Levels of a power-law potential, bounded by its classical partition function

In the continuum in three dimensions, H = −∇² + V(r) (ħ = 1, mass ½), with V(r) = r. Bound the lowest level E for ℓ = 0, 1, 2, 3, 4, 9 and 10, from integrals of the Boltzmann factor e^(−tV). Errors, in brackets, are relative to the kinetic energy.

Bounds are rounded outwards (lower ones down, upper ones up). Errors come from the printed numbers, unless stated otherwise.

Dividing out r^ℓ makes each of these levels a ground state in D = 3 + 2ℓ dimensions. There the classical partition function is Z = cJ/t^(D/2), with J = ∫r^(D−1) e^(−tV) dr and c = 2^(1−D)/Γ(D/2). Golden–Thompson gives e^(−tE) ≤ Z for every t (Symanzik's bound). One can instead bound the kinetic energy by the density's entropy (log-Sobolev), and then use Gibbs' variational principle. That raises the bound to E ≥ (D ln(e/2) − ln Z)/t, which is exact for an oscillator. For comparison, Hardy's inequality gives E ≥ min[V + 0.25(D − 2)²/r²]. From above, ψ = e^(−tV/2) has the energy ⟨V⟩ + 0.25t²⟨V′²⟩, where V′ = 1. Integrals are enclosed in interval arithmetic, and errors are measured from the middle of a validated node count's interval.

For ℓ = 0, D = 3, c = 1/(2√π), J = Γ(3)/t³ and 2.3381 < E < 2.3382, with a kinetic energy near 0.779.
- Hardy's inequality gives the minimum of V + 0.25/r², at r ≈ 0.79, so E ≥ 1.19 (147%).
- Symanzik, at t = 2.4: J ≈ 0.14468 and ln Z ≈ −4.5119, so E ≥ 1.879 (59%).
- Log-Sobolev, at t = 2: J ≈ 0.25000, so tE is at least about 0.9206 + 3.6915, and E ≥ 2.306 (4.1%). Numerically, Gibbs' step causes 81% of the unrounded error.
- The trial state, at t = 1.8: ⟨V⟩ ≈ 1.6667 and ⟨V′²⟩ ≈ 1.00000, so E ≤ 2.477 (18%).

The log-Sobolev bound in the other sectors:
ℓ | c | t | J | ln Z | lower
1 | 1/(12√π) | 2.3 | 0.37288 | −6.1260 | 3.330 (2.8%)
2 | 1/(120√π) | 2.5 | 1.1796 | −8.4017 | 4.219 (2.1%)
3 | 1/(1680√π) | 2.7 | 5.2875 | −10.8032 | 5.024 (1.6%)
4 | 1/(30240√π) | 2.9 | 29.743 | −13.3526 | 5.768 (1.4%)
9 | 1/(670442572800√π) | 3.5 | 9134700 | −24.9300 | 8.963 (0.75%)
10 | 1/(28158588057600√π) | 3.6 | 1.8022×10⁸ | −27.2623 | 9.533 (0.67%)

The other two lower bounds, the trial state's upper bound, and the true level with its uncertified kinetic energy:
ℓ | Hardy | Symanzik | trial state | E between | ⟨T⟩
1 | 2.47 (80%) | 2.71 (58%) | 3.49 (11%) | 3.3612 and 3.3613 | 1.12
2 | 3.48 (54%) | 3.43 (58%) | 4.36 (7.9%) | 4.2481 and 4.2482 | 1.42
3 | 4.35 (42%) | 4.09 (57%) | 5.16 (6.5%) | 5.0509 and 5.0510 | 1.68
4 | 5.15 (33%) | 4.70 (57%) | 5.889 (4.9%) | 5.7944 and 5.7945 | 1.93
9 | 8.47 (17%) | 7.30 (56%) | 9.063 (2.6%) | 8.9855 and 8.9856 | 3.00
10 | 9.06 (16%) | 7.76 (56%) | 9.629 (2.3%) | 9.5544 and 9.5545 | 3.18

Hardy beats Symanzik for ℓ = 2, 3, 4, 9 and 10, but never beats log-Sobolev here.